An electron around a charged core in a spherical shell with a Neumann wall: local-energy bounds

In effective atomic units, H = −½∇² − 1/r acts in the 3D continuum region 2 < r < 8, with ∂ψ/∂r = 0 at r = 2 and ψ = 0 at r = 8. Bound E, the lowest level with ℓ = 1, from both sides. Levels are counted within that sector.

Bounds, including intermediate ones, are rounded outwards (lower ones down, upper ones up). Gaps and shortfalls come from the printed numbers.

Since −1/r ≥ −0.5, and the lowest level without it is at least 0.1486, E ≥ −0.3514.

Put r = 2 + 6x and write the radial function as f(x)/r. On 0 < x < 1,
  Hf = [−(1 + 6x + 9x²)f″ − (18 + 108x)f]/(72 + 432x + 648x²).
The boundary conditions are f′(0) = 3f(0) and f(1) = 0. If f > 0 inside, E lies between the extremes of the local energy e = Hf/f (Barta). For e to stay finite, f needs f″(1) = 0.

Degree 3 allows:
  f = (1 − x)(1 + 4x − 2x²) = 1 + 3x − 6x² + 2x³,
  f′ = 3 − 12x + 6x²,
  f″ = −12 + 12x,
  (72 + 432x + 648x²)·Hf = −6 − 102x − 180x² + 504x³ − 216x⁴,
  e = (−1 − 18x − 48x² + 36x³)/(12 + 120x + 372x² + 288x³ − 216x⁴).
Expand both polynomials in x^j(1 − x)^(4 − j):
j | numerator | denominator | ratio
0 | −1 | 12 | −0.0833
1 | −22 | 168 | −0.1310
2 | −108 | 804 | −0.1343
3 | −118 | 1440 | −0.0819
4 | −31 | 576 | −0.0538
The denominators are positive, so f has no other zero and e is a weighted mean of the ratios. Rows 2 and 4, rounded outwards, prove −0.1344 ≤ E ≤ −0.0538.

Degree 9 does better:
  f = (1 − x)(39 + 156x − 51x² − 258x³ + 451x⁴ − 394x⁵ + 217x⁶ − 72x⁷ + 11x⁸) = 39 + 117x − 207x² − 207x³ + 709x⁴ − 845x⁵ + 611x⁶ − 289x⁷ + 83x⁸ − 11x⁹,
  f′ = 117 − 414x − 621x² + 2836x³ − 4225x⁴ + 3666x⁵ − 2023x⁶ + 664x⁷ − 99x⁸,
  f″ = −414 − 1242x + 8508x² − 16900x³ + 18330x⁴ − 12138x⁵ + 4648x⁶ − 792x⁷,
  (72 + 432x + 648x²)·Hf = −288 − 2592x − 6240x² + 3112x³ + 16092x⁴ − 7104x⁵ − 16528x⁶ + 21360x⁷ − 7362x⁸ − 1638x⁹ + 1188x¹⁰,
  e = (−144 − 1440x − 4560x² − 3004x³ + 5042x⁴ + 1490x⁵ − 6774x⁶ + 3906x⁷ + 225x⁸ − 594x⁹)/(1404 + 14040x + 44496x² + 30240x³ − 56016x⁴ − 360x⁵ + 68832x⁶ − 83376x⁷ + 55152x⁸ − 20952x⁹ + 3564x¹⁰).
Expand both polynomials in x^j(1 − x)^(10 − j):
j | numerator | denominator | ratio
0 | −144 | 1404 | −0.102564
1 | −2880 | 28080 | −0.102564
2 | −24000 | 234036 | −0.102548
3 | −108604 | 1060128 | −0.102444
4 | −294866 | 2875752 | −0.102535
5 | −504430 | 4913208 | −0.102668
6 | −559714 | 5463792 | −0.102441
7 | −406190 | 3966048 | −0.102417
8 | −187255 | 1823724 | −0.102677
9 | −49728 | 484704 | −0.102595
10 | −5853 | 57024 | −0.102641
Rows 8 and 7, rounded outwards, prove −0.102678 ≤ E ≤ −0.102416. Subdivision sharpens that to −0.102641 ≤ E ≤ −0.102525, with e least at x = 1.

The next level in the sector is Δ ≈ 0.308 higher. Polynomials fitted to flatten e about a numerical solution's energy, checked exactly, give:
degree | lower | upper | gap/Δ | seconds
5 | −0.113 | −0.089 | 0.078 | 0.01
7 | −0.1032 | −0.1019 | 0.0042 | 0.02
9 | −0.102543 | −0.102530 | 4.2e-5 | 0.03
11 | −0.1025374 | −0.1025353 | 6.8e-6 | 0.02
14 | −0.10253638 | −0.10253625 | 4.2e-7 | 0.03

At E ≈ −0.1025 the eigenfunction's series begins 1 + 3x − 5.31x² − 5.31x³ + 18.2x⁴ − 21.5x⁵, and f/39 begins 1 + 3x − 5.31x² − 5.31x³ + 18.2x⁴ − 21.7x⁵. The printed f of degree 9 has ⟨r⟩ ≈ 4.056, against 4.056 for the eigenfunction (both uncertified). Its bounds are 3.8e-4 Δ apart, while its mean energy agrees with E to 1e-8 Δ. The comparison bound falls short of the best upper bound by 0.81 Δ (potential's minimum).

Local-energy bounds on the lowest level at four values of ℓ:
ℓ | lower | upper
0 | −0.18919 | −0.18918
1 | −0.10254 | −0.10253
2 | 0.03476 | 0.03477
3 | 0.18385 | 0.18386
So E lies above the lowest level of ℓ = 0, and below every level of ℓ = 2 and 3.